Raising a lower bound with T1 and T2 operators, a few at a time: one N=N bond of diazirine with its N2–N3 bond stretched to 1.80 Å

Diazirine (CH₂N₂, SMILES C1N=N1, with its heavy atoms numbered from the left), with its N2–N3 bond stretched from 1.22 to 1.80 Å. We keep 4 electrons in 4 localized RHF/cc-pVDZ orbitals, and freeze the other 18. Filled in the mean field: 1 = σ(N2–N3), 2 = π(N2–N3). Empty: 3 = π*(N2–N3), 4 = σ*(N2–N3).

Let a_p and b_p remove an up and a down electron from orbital p, and E_pq = a_p†a_q + b_p†b_q. Then H = Σ h_pq E_pq + ½ Σ (pq|rs) (E_pq E_rs − δ_qr E_ps) is defined by these rounded integrals, with h_pq = h_qp and (pq|rs) = (qp|rs) = (rs|pq). Any others are set to zero. That can drop small repulsion integrals, apart from their mean field, which we add to h. With that and the rounding, this H is only a model of the active space. Energies are in millihartree.
h11 = −2153, h22 = −1728, h33 = −1693, h44 = −1685
(11|11) = 574, (11|22) = 458, (11|33) = 477, (11|44) = 554, (22|22) = 445, (22|33) = 473, (22|44) = 465, (33|33) = 519, (33|44) = 504, (44|44) = 584
(12|12) = 28, (13|13) = 16, (14|14) = 185, (23|23) = 194, (24|24) = 19, (34|34) = 24
(12|34) = 23, (13|24) = 17, (14|23) = 157

E₀ is the lowest energy of this finite-basis H for N↑ = 2 up and N↓ = 2 down electrons. Write u_p = a_p†a_p and d_p = b_p†b_p for the occupations. ⟨H⟩ is linear in the moments, the expectation values of normal-ordered products, which make up the reduced density matrices (RDMs). As H is real, we can take the state to be real, so that a product and its adjoint have the same moment. We also average every state over exchanging up and down, so that ⟨d1⟩ = ⟨u1⟩ and so on. Minimizing ⟨H⟩ over all values of the moments that meet a chosen set of necessary conditions is a semidefinite program, and gives a lower bound (the variational 2-RDM method, or bootstrap).

The N-representability conditions that we impose are:
- Sum rules: ⟨(N↑ − 2)X⟩ = ⟨(N↓ − 2)X⟩ = 0, where X is 1, a_p†a_q or b_p†b_q.
- The square O†O has ⟨O†O⟩ ≥ 0 for every real combination O of the operators in a chosen basis, so that their moment matrix ⟨A†B⟩ is positive semidefinite. It has a block for each way of changing N↑ and N↓, up to exchanging them: a†a (with b†b and 1), a†b, aa, ba, a†a†, a†b†, a and a†. Complete blocks give the P (pair), Q (hole pair) and G (particle–hole) conditions.

For a cubic operator O, the three-body terms cancel in the anticommutator {O†, O} = O†O + OO†, which we take as its square. So ⟨{O†, O}⟩ ≥ 0 is one more condition on the same moments (Erdahl). Cubic operators in the basis get blocks of their own, with entries ⟨{A†, B}⟩. The blocks are a†aa (with b†ba) and b†aa, which if complete give the T2 condition, and aaa and baa, which give T1.

This H is small enough to diagonalize, so we do that first. To make a trial state, we take the main kets of the exact lowest state, and optimize and round their amplitudes. This trial state, which we don't normalize, gives an upper bound. In its kets, pq creates the singlet pair a_p†b_q† + a_q†b_p†, and pp creates a_p†b_p†.
ψ = 200|11 22⟩ − 88|11 33⟩ − 29|22 44⟩ + 22|33 44⟩ + 14|12 34⟩ − 7|14 23⟩ − 6|11 44⟩
Its energy is U ≈ −5125.116, and its correlation energy, counted from its first ket, is 158. The orbitals hold 1.92, 1.65, 0.35 and 0.08 electrons. By the gap we mean U minus the lower bound, and by a gain or loss a rise or fall of the lower bound. We also use E₀ to judge our progress and decide when to stop.

We start with every linear and quadratic operator in the basis. The bound is then −5132.67.

At each step we look for single operators or small groups that would rule out the current minimizer, and shortlist them, mainly by cheap estimates that use ψ. We try each candidate by solving again, and keep the one that raises the bound most per operator. Those that we show or work through are picked afterwards: the winner, and a sample that favours large gains and violations. Choices are made before rounding, and ties or very near ties are broken arbitrarily. Gains, losses and computed bounds follow from the rounded gaps, so a very small gain or loss shows as zero. Moments, matrix entries, weights and other diagnostics are each rounded from unrounded values, so they can disagree in the last digits, or show as zero when small. Numbers are computed in floating point unless they are called proved. Proved bounds are rounded outwards, and the windows between them come from the printed numbers, as do percentages. By the minimizer we mean the optimal moments, taken near their analytic centre if they aren't unique.

The dual solution is a certificate: it writes ⟨H⟩ as the bound plus nonnegative terms, such as weighted squares. A term's slack is its value in ψ, so the slacks add up to the gap and show where the bound, or ψ, falls short. In a tight certificate, an operator's square can therefore have a large weight only if the operator nearly annihilates ψ. A certificate's split into squares isn't unique, so squares that we quote in different places can come from different splits.

Step 1. The gap is 7.55. We try 22 candidates, and show 8.
Slack in each block or other part of the certificate, leaving out any that rounds to zero: a†a 5.8, a†b 0.6, aa 0.3, ba 0.2, a†a† 0.3, a†b† 0.4.
Terms with most slack, taking at most one from each block: the square of a2†a3 + b2†b3 + 0.83 a1†a4 + 0.83 b1†b4 + … with weight 144 has 2.4.
(a) The minimizer has ⟨u2u3⟩ = 0.000 (0.004 in ψ). For A = b3a3a2,
⟨{A†, A}⟩ = 1 − ⟨u2⟩ − 2⟨u3⟩ + ⟨u2u3⟩ + ⟨u2d3⟩ + ⟨u3d3⟩ = −0.0009
So O = A has ⟨{O†, O}⟩ = −0.00090, against 0.00071 in ψ.
Adding b3a3a2 gains 0.02.
(b) The minimizer has ⟨u1u4⟩ = 0.001 (0.005 in ψ). For A = b3†a4a1,
⟨{A†, A}⟩ = ⟨u3⟩ + ⟨u1u4⟩ − ⟨u1d3⟩ − ⟨u3d4⟩ = −0.0009
So O = A has ⟨{O†, O}⟩ = −0.00090, against 0.00071 in ψ.
Adding b3†a4a1 gains 0.02.
(c) The minimizer has ⟨a2†b3†b2a3⟩ = −0.003 (0.006 in ψ; coefficient 388 in ⟨H⟩, counting every term with this moment) and ⟨a1†b4†b3a2⟩ = −0.011 (−0.002 in ψ; coefficient 92 in ⟨H⟩). For A = b2†a4a2, B = b3†a4a3, C = b1†a3a2 and D = b2†a3a1,
⟨{A†, A}⟩ = ⟨u2⟩ + ⟨u2u4⟩ − ⟨u2d2⟩ − ⟨u2d4⟩ = 0.026
⟨{A†, B}⟩ = −⟨a2†b3†b2a3⟩ = 0.003, ⟨{B†, B}⟩ = ⟨u3⟩ + ⟨u3u4⟩ − ⟨u3d3⟩ − ⟨u3d4⟩ = 0.003
⟨{A†, C}⟩ = −⟨a1†b4†b3a2⟩ = 0.011, ⟨{B†, C}⟩ = ⟨a1†b4†b2a3⟩ = −0.004, ⟨{C†, C}⟩ = ⟨u1⟩ − ⟨u1d2⟩ − ⟨u1d3⟩ + ⟨u2u3⟩ = −0.001
⟨{A†, D}⟩ = ⟨a1†a3†a4a2⟩ = −0.063, ⟨{B†, D}⟩ = ⟨a1†b3†b2a4⟩ = 0.024, ⟨{C†, D}⟩ = −⟨a1†b1†b2a2⟩ = −0.009, ⟨{D†, D}⟩ = ⟨u2⟩ + ⟨u1u3⟩ − ⟨u1d2⟩ − ⟨u2d3⟩ = 0.18
So O = A − B − 0.8C + 0.4D has ⟨{O†, O}⟩ = −0.037, against 0.0037 in ψ.
Adding b1†a3a2, b2†a3a1, b2†a4a2 and b3†a4a3 gains 2.27.
Gains from other candidates: b1†b4a1, b2†b4a2, b2†b1a3 and b3†b4a3 → 1.69; b1†a3a2 → 0.02; b3a2a1, b2a3a1, b1a4a1 and b2a4a2 → 2.27; b3a2a1, b2a3a1 and b2a4a2 → 1.60; b3a3a2 and b1a4a3 → 0.42.
We keep b1†a3a2, b2†a3a1, b2†a4a2 and b3†a4a3. To see why b2†a4a2 and b2†a3a1 go together, note that b2†a4a2|12 34⟩ = b2†a3a1|11 33⟩ and b2†a4a2|14 23⟩ = −b2†a3a1|11 33⟩. In ψ, |12 34⟩, |14 23⟩ and |11 33⟩ have amplitudes 14, −7 and −88, so they cancel in b2†a4a2 + 0.24 b2†a3a1. Its square averages to 0.0039 in ψ, against 0.017 for b2†a4a2 alone. The new certificate has b2†a3a1 in the square of b3†a4a3 − 0.57 b2†a4a2 + 0.51 b1†a3a2 − 0.31 b2†a3a1, with weight 122, and its cross terms with b2†a3a1 supply 38 of the coefficient 56 of ⟨a1†b1†b2a2⟩ in ⟨H⟩.

Step 2. The gap is 5.28. We try 22 candidates, and show 9.
Terms with most slack: the square of a1†a4 + b1†b4 + 0.49 a2†a3 + 0.49 b2†b3 + … with weight 295 has 1.2; the square of a2†b3 − 0.96 a1†b4 − 0.37 a3†b2 + 0.11 a4†b1 with weight 72 has 0.7; the square of a1†b2† + a2†b1† + 0.2 a3†b4† + 0.2 a4†b3† with weight 37 has 0.37.
(a) The minimizer has ⟨a1†b3†b1a3⟩ = −0.008 (−0.004 in ψ; coefficient 32 in ⟨H⟩) and ⟨u3⟩ = 0.171 (0.177 in ψ). For A = b1†a4a1 and B = b3†a4a3,
⟨{A†, A}⟩ = ⟨u1⟩ + ⟨u1u4⟩ − ⟨u1d1⟩ − ⟨u1d4⟩ = 0.000
⟨{A†, B}⟩ = −⟨a1†b3†b1a3⟩ = 0.0080, ⟨{B†, B}⟩ = ⟨u3⟩ + ⟨u3u4⟩ − ⟨u3d3⟩ − ⟨u3d4⟩ = 0.004
So O = A − 0.8B has ⟨{O†, O}⟩ = −0.010, against 0.0028 in ψ.
Adding b1†a4a1 gains 1.24.
(b) The minimizer has ⟨u1d3⟩ = 0.151 (0.158 in ψ) and ⟨u2⟩ = 0.828 (0.823 in ψ). For A = b1a3a2 and B = b2a4a2,
⟨{A†, A}⟩ = 1 − ⟨u1⟩ − ⟨u2⟩ − ⟨u3⟩ + ⟨u1d2⟩ + ⟨u1d3⟩ + ⟨u2u3⟩ = 0.0005
⟨{A†, B}⟩ = ⟨a1†b3†b4a2⟩ = −0.032, ⟨{B†, B}⟩ = 1 − 2⟨u2⟩ − ⟨u4⟩ + ⟨u2u4⟩ + ⟨u2d2⟩ + ⟨u2d4⟩ = 0.17
So O = A + 0.2B has ⟨{O†, O}⟩ = −0.0055, against 0.0016 in ψ.
Adding b1a3a2 and b2a4a2 gains 0.83, though neither helps alone.
Gains from other candidates: b1†a3a1 and b2†a3a2 → 0.41; b2†a2a1 and b4†a4a1 → 0.24; b2†a4a1 → 0.00; b3†a2a1 → 0.09; b4a2a1 and b2a4a1 → 0.34; b2a3a1 and b1a3a2 → 0.67; b3a4a1 and b4a4a2 → 0.73.
We keep b1†a4a1, which takes two electrons from σ(N2–N3) and σ*(N2–N3) and puts one into σ(N2–N3). Note that b1†a4a1|12 34⟩ = −b2†a3a1|11 33⟩. These kets have amplitudes 14 and −88 in ψ, so they cancel in b1†a4a1 − 0.16 b2†a3a1. Its square averages to 0.0017 in ψ, against 0.0078 for b1†a4a1 alone. The new certificate has b1†a4a1 in the square of b1†a4a1 + 0.19 b2†a4a2 + 0.17 b1†a3a2 − 0.08 b2†a3a1 + …, with weight 257, and its cross terms with b1†a4a1 supply 42 of the coefficient 92 of ⟨a1†b3†b4a2⟩ in ⟨H⟩.

In tables, O combines the new operators, and perhaps some already in the basis, so that its square has a negative average at the minimizer.

Step 3. The gap is 4.04. We try 22 candidates, and show 7.
Slack by part: a†a 1.85, a†b 0.31, ba 0.58, a†b† 0.73, b†aa 0.57.
The minimizer has ⟨u2d4⟩ = 0.028 (0.022 in ψ) and ⟨u2u3⟩ = 0.0010 (0.0039 in ψ). For A = b4†a3a2,
⟨{A†, A}⟩ = ⟨u4⟩ + ⟨u2u3⟩ − ⟨u2d4⟩ − ⟨u3d4⟩ = −0.00037
So O = A has ⟨{O†, O}⟩ = −0.00037, against 0.00071 in ψ.
Adding b4†a3a2 gains 0.02.
Other candidates:
add | O | ⟨{O†, O}⟩ | in ψ | gain
u4a2, d4a2, b4†b2a4 | b4†b2a4 − 0.6 u4a2 + 0.6 d4a2 | −0.0090 | 0.010 | 0.11
b2†a2a1, b4†a4a1 | b2†a2a1 − b4†a4a1 | −0.015 | 0.0019 | 0.23
b3†a2a1 | b2†a3a1 − 0.9 b1†a4a1 + 0.9 b2†a4a2 − 0.3 b3†a2a1 | −0.0033 | 0.0019 | 0.21
b4a3a1, b3a4a1 | b3a4a1 − 0.5 b4a3a1 | −0.0036 | 0.00049 | 0.16
b4a4a1, b3a4a2 | b4a4a1 + 0.2 b3a4a2 | −0.00085 | 0.00041 | 0.06
b4a3a2, b2a4a3 | b4a3a2 − b2a4a3 | −0.015 | 0.0019 | 0.23
We keep b3†a2a1, which takes two electrons from σ(N2–N3) and π(N2–N3) and puts one into π*(N2–N3). Note that b2†a3a1|11 33⟩ = −b3†a2a1|11 22⟩. These kets have amplitudes −88 and 200 in ψ, so they cancel in b2†a3a1 − 0.44 b3†a2a1. Its square averages to 0.0074 in ψ, against 0.17 for b2†a3a1 alone. The new certificate has b3†a2a1 in the square of b2†a3a1 − 0.94 b1†a4a1 − 0.62 b3†a4a3 − 0.26 b3†a2a1 + …, with weight 66.

Step 4. The gap is 3.83. We try 22 candidates, and show 8.
(a) The minimizer has ⟨a1†b4†b1a4⟩ = 0.009 (0.006 in ψ; coefficient 370 in ⟨H⟩). For A = b1†a2a1 and B = b4†a4a2,
⟨{A†, A}⟩ = ⟨u1⟩ + ⟨u1u2⟩ − ⟨u1d1⟩ − ⟨u1d2⟩ = 0.0018
⟨{A†, B}⟩ = ⟨a1†b4†b1a4⟩ = 0.0094, ⟨{B†, B}⟩ = ⟨u4⟩ + ⟨u2u4⟩ − ⟨u2d4⟩ − ⟨u4d4⟩ = 0.021
So O = A − 0.4B has ⟨{O†, O}⟩ = −0.0024, against 0.00008 in ψ.
Adding b1†a2a1 and b4†a4a2 gains 0.35, though neither helps alone.
(b) The minimizer has ⟨a2†b4†b2a4⟩ = −0.0128 (−0.004 in ψ; coefficient 38 in ⟨H⟩), ⟨u2u4⟩ = 0.032 (0.025 in ψ), ⟨u4⟩ = 0.0457, ⟨u2d4⟩ = 0.027 and ⟨u4d4⟩ = 0.0299. For O = b4†b2a4 − 0.6 u4a2 + 0.6 d4a2,
⟨{O†, O}⟩ = [⟨u4⟩ − ⟨u2u4⟩ + ⟨u2d4⟩ − ⟨u4d4⟩] + 0.72⟨u4⟩ + 2.4⟨a2†b4†b2a4⟩ − 0.72⟨u4d4⟩ = 0.0108 + 0.0329 − 0.0307 − 0.0215 = −0.0085, against 0.010 in ψ.
Adding u4a2, d4a2 and b4†b2a4 gains 0.10, though none of them helps alone.
Gains from other candidates: b2†a2a1, b3†a3a1 and b4†a4a1 → 0.36; b2†a2a1 and b4†a4a1 → 0.26; b4a2a1 and b2a4a1 → 0.23; b3a4a1 and b4a4a2 → 0.07; b2a3a2 → 0.11; b4a3a2 and b2a4a3 → 0.26.
We keep b1†a2a1 and b4†a4a2.

Step 5. The gap is 3.48. We try 22 candidates, and show 9.
(a) The minimizer has ⟨a2†b4†b2a4⟩ = −0.0123 (−0.004 in ψ; coefficient 38 in ⟨H⟩), ⟨u2⟩ = 0.8256, ⟨u2u4⟩ = 0.031, ⟨u2d2⟩ = 0.8115 and ⟨u2d4⟩ = 0.026. For O = b2†b4a2 − 0.6 u2a4 + 0.6 d2a4,
⟨{O†, O}⟩ = [⟨u2⟩ − ⟨u2u4⟩ − ⟨u2d2⟩ + ⟨u2d4⟩] + 0.72⟨u2⟩ + 2.4⟨a2†b4†b2a4⟩ − 0.72⟨u2d2⟩ = 0.0091 + 0.5944 − 0.0295 − 0.5843 = −0.0103, against 0.010 in ψ.
Adding u2a4, b2†b4a2 and d2a4 gains 0.13, though none of them helps alone.
(b) The minimizer has ⟨a2†b4†b2a4⟩ = −0.012 (−0.004 in ψ; coefficient 38 in ⟨H⟩). For A = b2†a2a1 and B = b4†a4a1,
⟨{A†, A}⟩ = ⟨u2⟩ + ⟨u1u2⟩ − ⟨u1d2⟩ − ⟨u2d2⟩ = 0.003
⟨{A†, B}⟩ = −⟨a2†b4†b2a4⟩ = 0.012, ⟨{B†, B}⟩ = ⟨u4⟩ + ⟨u1u4⟩ − ⟨u1d4⟩ − ⟨u4d4⟩ = 0.007
So O = A − 0.9B has ⟨{O†, O}⟩ = −0.013, against 0.0012 in ψ.
Adding b2†a2a1 and b4†a4a1 gains 0.28, though neither helps alone.
(c) The minimizer has ⟨a2†b4†b2a4⟩ = −0.012 (−0.004 in ψ; coefficient 38 in ⟨H⟩) and ⟨u4⟩ = 0.0437 (0.0406 in ψ). For A = b2a4a3 and B = b4a3a2,
⟨{A†, A}⟩ = 1 − ⟨u2⟩ − ⟨u3⟩ − ⟨u4⟩ + ⟨u2d3⟩ + ⟨u2d4⟩ + ⟨u3u4⟩ = 0.003
⟨{A†, B}⟩ = −⟨a2†b4†b2a4⟩ = 0.012, ⟨{B†, B}⟩ = 1 − ⟨u2⟩ − ⟨u3⟩ − ⟨u4⟩ + ⟨u2u3⟩ + ⟨u2d4⟩ + ⟨u3d4⟩ = 0.007
So O = A − 0.9B has ⟨{O†, O}⟩ = −0.013, against 0.0012 in ψ.
Adding b4a3a2 and b2a4a3 gains 0.28, though neither helps alone.
Gains from other candidates: b3†a4a1 → 0.09; b4†a3a1 → 0.06; b4†a3a2 → 0.04; b4a2a1 and b2a4a1 → 0.23; b4a4a1 and b4a3a2 → 0.06; b4a4a1 and b3a4a2 → 0.06.
We keep b2†a2a1 and b4†a4a1.

Step 6. The gap is 3.20. We try 22 candidates, and show 8.
Terms with most slack: the square of a1†a4 + b1†b4 + 0.52 a2†a3 + 0.52 b2†b3 + … with weight 294 has 1.1; the square of a1†b2† + a2†b1† + 0.19 a3†b4† + 0.19 a4†b3† with weight 88 has 0.9.
(a) The minimizer has ⟨a1†b4†b1a4⟩ = 0.010 (0.006 in ψ; coefficient 370 in ⟨H⟩) and ⟨u2d4⟩ = 0.026 (0.022 in ψ). For A = b1†a2a1, B = b4†a4a2 and C = b3†a3a2,
⟨{A†, A}⟩ = ⟨u1⟩ + ⟨u1u2⟩ − ⟨u1d1⟩ − ⟨u1d2⟩ = 0.00459
⟨{A†, B}⟩ = ⟨a1†b4†b1a4⟩ = 0.01001, ⟨{B†, B}⟩ = ⟨u4⟩ + ⟨u2u4⟩ − ⟨u2d4⟩ − ⟨u4d4⟩ = 0.0218
⟨{A†, C}⟩ = ⟨a1†b3†b1a3⟩ = −0.00349, ⟨{B†, C}⟩ = −⟨a3†b4†b3a4⟩ = −0.0096, ⟨{C†, C}⟩ = ⟨u3⟩ + ⟨u2u3⟩ − ⟨u2d3⟩ − ⟨u3d3⟩ = 0.0058
So O = A − 0.6B − 0.4C has ⟨{O†, O}⟩ = −0.00046, against 0 in ψ.
Adding b3†a3a2 gains 0.03.
(b) The minimizer has ⟨u4⟩ = 0.0435 (0.0406 in ψ). For A = b4a4a1 and B = b3a3a1,
⟨{A†, A}⟩ = 1 − ⟨u1⟩ − 2⟨u4⟩ + ⟨u1u4⟩ + ⟨u1d4⟩ + ⟨u4d4⟩ = −0.0008
⟨{A†, B}⟩ = ⟨a3†b3†b4a4⟩ = 0.012, ⟨{B†, B}⟩ = 1 − ⟨u1⟩ − 2⟨u3⟩ + ⟨u1u3⟩ + ⟨u1d3⟩ + ⟨u3d3⟩ = 0.17
So O = A − 0.1B has ⟨{O†, O}⟩ = −0.0015, against 0.00032 in ψ.
Adding b3a3a1 and b4a4a1 gains 0.11, and separately they gain 0.00 and 0.04.
(c) The minimizer has ⟨u2d4⟩ = 0.026 (0.022 in ψ) and ⟨u2u3⟩ = 0.0021 (0.0039 in ψ). For A = b4†a3a2,
⟨{A†, A}⟩ = ⟨u4⟩ + ⟨u2u3⟩ − ⟨u2d4⟩ − ⟨u3d4⟩ = −0.0008
So O = A has ⟨{O†, O}⟩ = −0.00080, against 0.00071 in ψ.
Adding b4†a3a2 gains 0.12.
Gains from other candidates: b1†a4a3 → 0.01; b3†a4a1 → 0.05; b2a2a1 and b4a4a1 → 0.09; b4a4a1 → 0.04; b4a4a1 and b4a3a2 → 0.11.
We keep b4†a3a2, which takes two electrons from π(N2–N3) and π*(N2–N3) and puts one into σ*(N2–N3).

Step 7. The gap is 3.08. We try 32 candidates, and show 6.
Gains from some candidates: a4†a2a1, b1†b4a2, b2†b3a2 and b4†b1a2 → 0.03; b1†a4a3, b3†a4a1, b3†a3a2 and b4†a3a1 → 0.37; b3†a3a1 → 0.01; b3†a4a1 → 0.04; b3†a4a2 → 0.02; b1a3a1, b2a4a1, b1a4a2 and b4a4a3 → 0.14.
A larger group can help where its members can't. So when progress is slow, we may also add many of a block's operators at once, and repeatedly drop those that the certificate needs least. Of the groups along the way that are small enough for one step (never over 14) and keep over 15% of the gain that the pruning starts with, we take the one that gains most per operator. Blocks that are hardly violated or lack fewer than four operators are left out. A dash means that the operators added gain too little to be worth pruning, or that pruning left no such group. In block a†aa the pruning starts from only 64 of the missing operators.
block | lowest eigenvalue if complete | missing operators | gain from all | group left by pruning | its gain | per operator
a†aa | −0.0060 | 88 | 2.20 | u2a3, a4†a2a1, u4a3, b1†b3a1, b1†b4a2, d1a3, b1†b2a4, b2†b3a2, d2a3, b3†b2a2, d3a3, b4†b1a2, d4a3, b4†b3a4 | 0.77 | 0.055
b†aa | −0.0021 | 13 | 0.50 | b1†a3a1, b1†a4a2, b1†a4a3, b2†a3a2, b3†a3a2, b4†a2a1, b4†a3a1 | 0.44 | 0.063
baa | −0.0021 | 24 | 0.50 | b1a2a1, b4a2a1, b1a3a1, b2a4a1, b3a4a1, b1a4a2, b4a4a2, b1a4a3, b4a4a3 | 0.48 | 0.053
We keep b1†a4a3, b3†a4a1, b3†a3a2 and b4†a3a1.

Step 8. The gap is 2.710. We try 20 candidates, and show 7.
Slack by part: a†a 1.04, a†b 0.08, ba 0.38, a†b† 0.98, b†aa 0.23.
Gains from some candidates: b1†a3a1, b2†a3a2 and b4†a4a3 → 0.009; b1†a4a2, b2†a3a2 and b4†a2a1 → 0.023; b2†a4a3 → 0.007; b3†a3a1 → 0.037; b3†a4a2 → 0.004; b1a3a1, b2a4a1 and b4a4a3 → 0.023; b4a3a2 and b3a4a2 → 0.008.
We again add many operators at once and prune them. In block a†aa the pruning starts from only 64 of the missing operators.
block | lowest eigenvalue if complete | missing operators | gain from all | group left by pruning | its gain | per operator
a†aa | −0.0052 | 88 | 1.829 | u2a1, a2†a4a3, u3a1, a3†a4a2, u4a1, d1a1, b1†b4a4, d2a1, b2†b4a3, b2†b3a4, d3a1, b3†b2a4 | 0.992 | 0.083
b†aa | −0.0011 | 9 | 0.128 | b1†a3a1, b1†a4a2, b2†a3a2, b4†a2a1 | 0.105 | 0.026
baa | −0.0011 | 24 | 0.128 | b1a3a1, b2a4a1, b1a4a2, b4a4a3 | 0.105 | 0.026
We keep u2a1, a2†a4a3, u3a1, a3†a4a2, u4a1, d1a1, b1†b4a4, d2a1, b2†b4a3, b2†b3a4, d3a1 and b3†b2a4.

Step 9. The gap is 1.718. We try 21 candidates, and show 5.
Terms with most slack: the square of u4a1 + 0.93 u3a1 + 0.79 u2a1 + 0.46 a3†a4a2 + … with weight 305 has 0.63; the square of a1†a4 + b1†b4 + 0.46 a2†a3 + 0.46 b2†b3 + … with weight 170 has 0.39.
add | O | ⟨{O†, O}⟩ | in ψ | gain
b3†b1a3 | (no short one found with round coefficients and a sizeable violation) | – | – | 0.116
b3†a3a1 | b4†a4a1 − 0.8 b2†a2a1 + 0.5 b3†a3a1 | −0.0019 | 0.00017 | 0.031
b3†a4a2 | b4†a3a2 + 0.8 b4†a4a1 − 0.7 b2†a2a1 − 0.04 b3†a4a2 | −0.000076 | 0.00073 | 0.002
b4a2a1, b2a3a2, b1a4a2 | b2a3a2 + 0.5 b4a2a1 + 0.34 b1a4a2 | −0.000074 | 0.00037 | 0.000
b4a3a2, b3a4a2, b2a4a3 | b4a3a2 − 0.8 b2a4a3 − 0.5 b3a4a2 | −0.0019 | 0.00017 | 0.029
We keep b3†b1a3, which takes two electrons from σ(N2–N3) and π*(N2–N3) and puts one into π*(N2–N3).

Step 10. The gap is 1.602. We try 21 candidates, and show 7.
add | O | ⟨{O†, O}⟩ | in ψ | gain
d4a1 | (no short one found with round coefficients and a sizeable violation) | – | – | 0.069
b2†a4a3, b3†a3a1 | b2†a2a1 − 0.8 b4†a4a1 − 0.4 b3†a3a1 − 0.04 b2†a4a3 | −0.00078 | 0.00050 | 0.023
b2†a4a3, b3†a3a1, b3†a4a2 | b2†a2a1 − 0.8 b4†a4a1 − 0.2 b3†a3a1 + 0.2 b3†a4a2 − 0.1 b2†a4a3 | −0.0010 | 0.00037 | 0.028
b2†a4a3, b3†a4a2 | b2†a2a1 − 0.8 b4†a4a1 + 0.3 b3†a4a2 − 0.12 b2†a4a3 | −0.00094 | 0.00013 | 0.024
b3†a3a1 | b2†a2a1 − b4†a4a1 − 0.4 b3†a3a1 | −0.00043 | 0.000078 | 0.003
b1a3a1, b1a4a2, b4a4a3 | b1a4a2 + 0.23 b1a3a1 + 0.08 b4a4a3 | −0.00014 | 0.000075 | 0.002
b4a3a2, b3a4a2, b2a4a3 | b4a3a2 − b2a4a3 − 0.4 b3a4a2 | −0.00043 | 0.000078 | 0.003
We keep d4a1, which takes two electrons from σ(N2–N3) and σ*(N2–N3) and puts one into σ*(N2–N3).

Steps 11 and 12, showing only what we keep:
step | gap | add | O | ⟨{O†, O}⟩ | in ψ | gain
11 | 1.533 | b1†b3a3 | (no short one found with round coefficients and a sizeable violation) | – | – | 0.051
12 | 1.482 | b4†b3a2 | (no short one found with round coefficients and a sizeable violation) | – | – | 0.043

Step 13. The gap is 1.439. We try 12 candidates, and show 4.
Slack by part: a†a 0.34, ba 0.22, a†b† 0.23, a†aa 0.56, b†aa 0.09.
Gains from some candidates: b2†b1a2 → 0.019; b3†b4a2 → 0.010; b3†a3a1 → 0.015; b4a3a2, b3a4a2 and b2a4a3 → 0.015.
We again add many operators at once and prune them. In block a†aa the pruning starts from only 64 of the missing operators.
block | lowest eigenvalue if complete | missing operators | gain from all | group left by pruning | its gain | per operator
a†aa | −0.0038 | 72 | 0.558 | a1†a4a3, u3a2, a4†a3a2, u4a2, d1a2, b1†b4a3, b1†b3a4, b2†b3a3, b3†b2a3, b4†b3a1, d4a2, b4†b1a3, b4†b2a3 | 0.296 | 0.023
b†aa | −0.0012 | 9 | 0.074 | b1†a3a1, b1†a4a2, b2†a3a2, b2†a4a3, b3†a3a1, b4†a2a1 | 0.058 | 0.010
baa | −0.0012 | 24 | 0.074 | b2a2a1, b4a2a1, b1a3a1, b2a4a1, b2a3a2, b4a3a2, b1a4a2, b3a4a2, b2a4a3, b4a4a3 | 0.065 | 0.0065
We keep a1†a4a3, u3a2, a4†a3a2, u4a2, d1a2, b1†b4a3, b1†b3a4, b2†b3a3, b3†b2a3, b4†b3a1, d4a2, b4†b1a3 and b4†b2a3.

At steps 4 and 11 we also tried adding many operators at once and pruning them, but got no better small group. With 44 operators added, the bound is −5126.259 and the gap is 1.143. We stop here to keep the program small.

Gains from completing one block: a†aa → 0.262; b†aa → 0.077; aaa → 0.000; baa → 0.077.
Completing every cubic block would leave a gap of 0.880.

To see which of the first 12 choices still matter, we take each out of the final basis in turn:
operators | gain when added | loss if removed now
b1†a3a2, b2†a3a1, b2†a4a2, b3†a4a3 | 2.27 | 0.175
b1†a4a1 | 1.24 | 0.138
b3†a2a1 | 0.21 | 0.053
b1†a2a1, b4†a4a2 | 0.35 | 0.214
b2†a2a1, b4†a4a1 | 0.28 | 0.000
b4†a3a2 | 0.12 | 0.000
b1†a4a3, b3†a4a1, b3†a3a2, b4†a3a1 | 0.37 | 0.212
u2a1, a2†a4a3, u3a1, a3†a4a2, u4a1, d1a1, b1†b4a4, d2a1, b2†b4a3, b2†b3a4, d3a1, b3†b2a4 | 0.992 | 0.860
b3†b1a3 | 0.116 | 0.022
d4a1 | 0.069 | 0.129
b1†b3a3 | 0.051 | 0.120
b4†b3a2 | 0.043 | 0.030

The sum-of-squares certificate for the conditions that we chose, rounded to rational numbers and verified in exact arithmetic, proves E₀ ≥ −5126.259. These are some of its main squares:
weight | operator | slack
182 | a1†a4 + b1†b4 + 0.41 a2†a3 + 0.41 b2†b3 + … | 0.37
491 | u4a1 + 0.82 u3a1 + 0.74 u2a1 − 0.48 d2a1 + … | 0.40
160 | u3a2 − 0.47 b3†b2a3 − 0.37 b2†b3a3 − 0.27 d4a2 + … | 0.22
115 | b4†a4a2 + 0.25 b4†a3a1 − 0.22 b3†a3a2 − 0.08 b1†a4a3 + … | <0.0001
34 | b1†a4a1 − 0.77 b2†a3a1 − 0.41 b2†a4a2 − 0.33 b3†a4a3 + … | 0.01
24 | b4†b2a3 − 0.97 a4†a3a2 + 0.56 b4†b3a2 + 0.33 d4a1 + … | 0.01
Note that b4†a4a2|12 34⟩ = b4†a3a1|11 33⟩ and b4†a4a2|14 23⟩ = −b4†a3a1|11 33⟩. In ψ, |12 34⟩, |14 23⟩ and |11 33⟩ have amplitudes 14, −7 and −88, so they cancel in b4†a4a2 + 0.24 b4†a3a1. Its square averages to 0.0039 in ψ, against 0.017 for b4†a4a2 alone.

With the trial state, we have proved −5126.259 ≤ E₀ ≤ −5125.116, a window of 1.143, or 0.72% of ψ's correlation energy. Our earlier diagonalization gave E₀ ≈ −5125.218, so the lower bound is off by 1.041 and the upper by 0.102.